Bosons with frustrated hopping on the hyperkagome lattice at filling 1

Each site of the infinite hyperkagome lattice (corner-sharing triangles in three dimensions) holds any number of bosons, n = b†b. A site has 4 neighbours.
H = Σ_⟨ij⟩ K_ij + Σ u_i, with K_ij = b_i†b_j + h.c. and u = 2n(n − 1).
Bound e, the lowest energy per site at mean density ⟨n⟩ = 1.

Bounds and percentage ranges are rounded outwards (lower ends down, upper ends up). Gaps and other percentages come from the printed numbers.

Anderson's bound writes H as a sum of overlapping cluster Hamiltonians h, each at least its lowest level. A chemical potential handles the density: replacing u by v = u + 0.4n shifts e by 0.4. Each h conserves N = Σ n, so small N can be diagonalized (levels at or near the minimum are rounded down, to certified floors). For the tail of large N, h is bounded by a sum of one-site floors, since ±K_ij ≤ n_i + n_j.
A bond has h = K₁₂ + ¼(v₁ + v₂). On |0, 2⟩, |1, 1⟩, |2, 0⟩ it is [1.2, √2, 0; √2, 0.2, √2; 0, √2, 1.2]. For N = 0…4 the lowest levels are 0, −0.9, −1.3616, −1.346, −0.847. For whole n the floor is 0.5n² − 1.4n ≥ n − 2.8 on each end, so h ≥ N − 5.6, which is at least −0.6 from N = 5 on. So e ≥ −0.4 + 2 × (−1.3616) ≥ −3.124.

For the star of bonds around a site, let h be 0.59u + 0.34n at the centre, plus the mean of 0.41u + 0.74n + 2K over its 4 neighbours. For N = 0…10 the lowest levels are 0, −0.74, −1.176, −1.454, −1.608, −1.6508, −1.585, −1.414, −1.138, −0.76, −0.279. For whole n the floor is 1.18n² − 2.84n ≥ 0.51n − 2.17 on the centre and 0.205n² − 0.52n ≥ 0.51n − 1.245 on each of 4 tips, so h ≥ 0.51N − 7.15, which is at least −1.54 from N = 11 on. The stars add up to H with u replaced by u + 1.08n, so e ≥ −1.08 − 1.6508 ≥ −2.731.

Trial states bound e from above. The best Gutzwiller product of one-site states that was found has probabilities P(0), P(1), … ≈ 0.197, 0.618, 0.174, 0.011, <0.001, … with |⟨b⟩| = 0.89; its phases are optimized over a 6-site cell. From its unrounded amplitudes, on-site energy 0.837 and hopping −1.592 give e ≤ −0.755. Products of clusters of 2 sites, holding 1/4 of the bonds, give −0.780. Those of 3 sites, holding 1/2 of the bonds, give −0.805.

In the table, a cluster's bonds first have equal weights within a class, each with its share of its ends. Then each u, n and bond gets its own weight. The chemical potential is optimized for every entry. Sectors up to the listed N are certified one by one. A star's rim is the bonds among its tips. An asterisk means that the tail's floor is reached, so a higher N could do better. Gaps from the reweighted bounds to −0.805 are relative to T = 1.56, the size of the hopping energy in the cluster product.
clusters | sites | N ≤ | states in the largest sector | e ≥ (equal) | e ≥ (reweighted) | gap | seconds
bonds | 2 | 24 | 25 | −3.124 | −3.124 | 149% | 0.1
pairs of adjacent bonds | 3 | 8 | 45 | −2.906 | −2.896 | 134% | 0.1
triangles | 3 | 8 | 45 | −1.294 | −1.294 | 31% | 0.05
stars | 5 | 13 | 2380 | −2.736 | −2.731 | 123% | 10
stars with their rims | 5 | 13 | 2380 | −1.216* | −1.184* | 24% | 11

For the stars with their rims, leaving the weights of n, of u or of the bonds unoptimized gives −1.203, −1.200 or −1.202. With all weights free, also making equivalent sites agree on every P(n) up to n = 4 gives −1.156. Thus −1.156 ≤ e ≤ −0.805, and the Gutzwiller bound is too high by 3.2% to 26% of T.

With the hopping scaled by s, using reweighted stars with their rims:
s | e ≥ | Gutzwiller e ≤ | its largest |⟨b⟩|
1/4 | −0.123 | 0.000 | 0
1/2 | −0.409 (limited by the tail) | −0.082 | 0.67
3/4 | −0.770 (limited by the tail) | −0.379 | 0.83
5/4 | −1.666 (limited by the tail) | −1.168 | 0.92
3/2 | −2.433 (limited by the tail) | −1.602 | 0.94
2 | −4.286 (limited by the tail) | −2.507 | 0.96
As e is concave in s, the true hopping energy at s = 1 is at least (−2.433 + 0.805)/0.5 = −3.256 and at most (−0.805 + 0.123)/0.75 < −0.909.